Frustrating spins 1 and 3/2 on an offset stack of two triangles

Sites 1, 6 have spin s = 3/2; sites 2, 3, 4, 5 have spin s = 1. H = Σ J Sᵢ·Sⱼ over 9 bonds:
J = 2 on 1–2, 5–6
J = 1 on 2–3, 2–4, 3–5, 4–5
J = x on 1–3, 3–4, 4–6
As x rises from 0, bound the first point x* at which the ground state's total spin changes.

Bounds are rounded outwards (lower ones down, upper ones up), and the intercepts and slopes of the states' lines are rounded up. Percentages come from the printed bounds.

Write H = A + xB. For x ≤ 0, Lieb–Mattis applies to the sublattices {1,3,4,6} and {2,5}, of spins 2×3/2 + 2×1 = 5 and 2×1 = 2, so S = 3. Let E be the lowest energy with S = 3, and F that of the other 7 sectors. Certified diagonalization (<0.1 s) gives, at x = 0:
S | multiplets | energy ≥ | slope ⟨B⟩ ≤
0 | 18 | −10.001 | −1.999
1 | 46 | −10.808 | 1.234
2 | 56 | −12.126 | 2.580
3 | 48 | −13.125 | 3.805
4 | 31 | −8.632 | 3.903
5 | 15 | −3.437 | 3.884
6 | 5 | 2.999 | 4.001
The one sector left out has energy ≥ 9.999.

Split B into solvable pieces, with S(…) summing spins:
  0.5 S₃·S(1,4) ≥ −0.5×1×(5/2 + 1) = −1.75; likewise S₄·S(3,6)
  0.5 S₁·S₃ ≥ −0.5×1×(3/2 + 1) = −1.25; likewise S₄·S₆
Pairs in several pieces get their full J: 2×0.5 = 1 on 1–3, 3–4 (and pairs equivalent by symmetry). So B ≥ −2×1.75 − 2×1.25 = −6. By Weyl, F ≥ −12.126 − 6x while E's state at x = 0 gives E ≤ −13.124 + 3.805x, so x* ≥ 0.998/9.805 ≥ 0.101.

E and F are concave, so they lie above their chords and below their states' lines ⟨A⟩ + x⟨B⟩. The spin holds while one of E's lines is under F's chords, and has changed once one of F's lines is under E's chords. A coarse scan first finds the spin changed at x = 0.5, so start there.
x = 0.5: E ≥ −11.255 with line −13.076 + 3.643x, and F ≥ −12.25 (S = 0) with line −9.767 − 4.964x.
  −13.124 + 3.805x minus F's chord is −0.998 at 0 and 1.0285 at 0.5, so x* ≥ 0.5×0.998/2.0265 ≥ 0.24.
  −9.767 − 4.964x minus E's chord is 3.358 at 0 and −0.994 at 0.5, so x* ≤ 0.5×3.358/4.352 ≤ 0.39.
x = 0.3: E ≥ −11.994 with line −13.112 + 3.732x, and F ≥ −11.757 (S = 2) with line −11.763 + 0.025x.
  [0, 0.3] is safe: at worst, at 0.3, −11.992 < −11.757.
  −13.112 + 3.732x minus F's chord is −0.2354 at 0.3 and 1.004 at 0.5, so x* ≥ 0.3 + 0.2×0.2354/1.2394 ≥ 0.337.
  −11.763 + 0.025x minus E's chord is 0.2385 at 0.3 and −0.4955 at 0.5, so x* ≤ 0.3 + 0.2×0.2385/0.734 ≤ 0.365.
x = 0.38: E ≥ −11.6958 with line −13.1025 + 3.7022x, and F ≥ −11.7651 (S = 2) with line −11.6811 − 0.2206x.
  −13.1025 + 3.7022x minus F's chord is −0.23484 at 0.3 and 0.069436 at 0.38, so x* ≥ 0.3 + 0.08×0.23484/0.304276 ≥ 0.3617.
  −11.6811 − 0.2206x minus E's chord is 0.24672 at 0.3 and −0.069128 at 0.38, so x* ≤ 0.3 + 0.08×0.24672/0.315848 ≤ 0.3625.

So 0.3617 ≤ x* ≤ 0.3625. The width is 0.22% of the lower end, and Weyl's bound reached 28% of that end. To first order in x, S = 0 would cross at (−10.001 + 13.125)/(3.805 + 1.999) ≈ 0.538. Classical spins start to cant near 0.400. Further diagonalization finds a ground state with S = 2 at x = 0.364; S = 0 at x = 0.5, 1, 1.5, 2, 3, 5 and 10.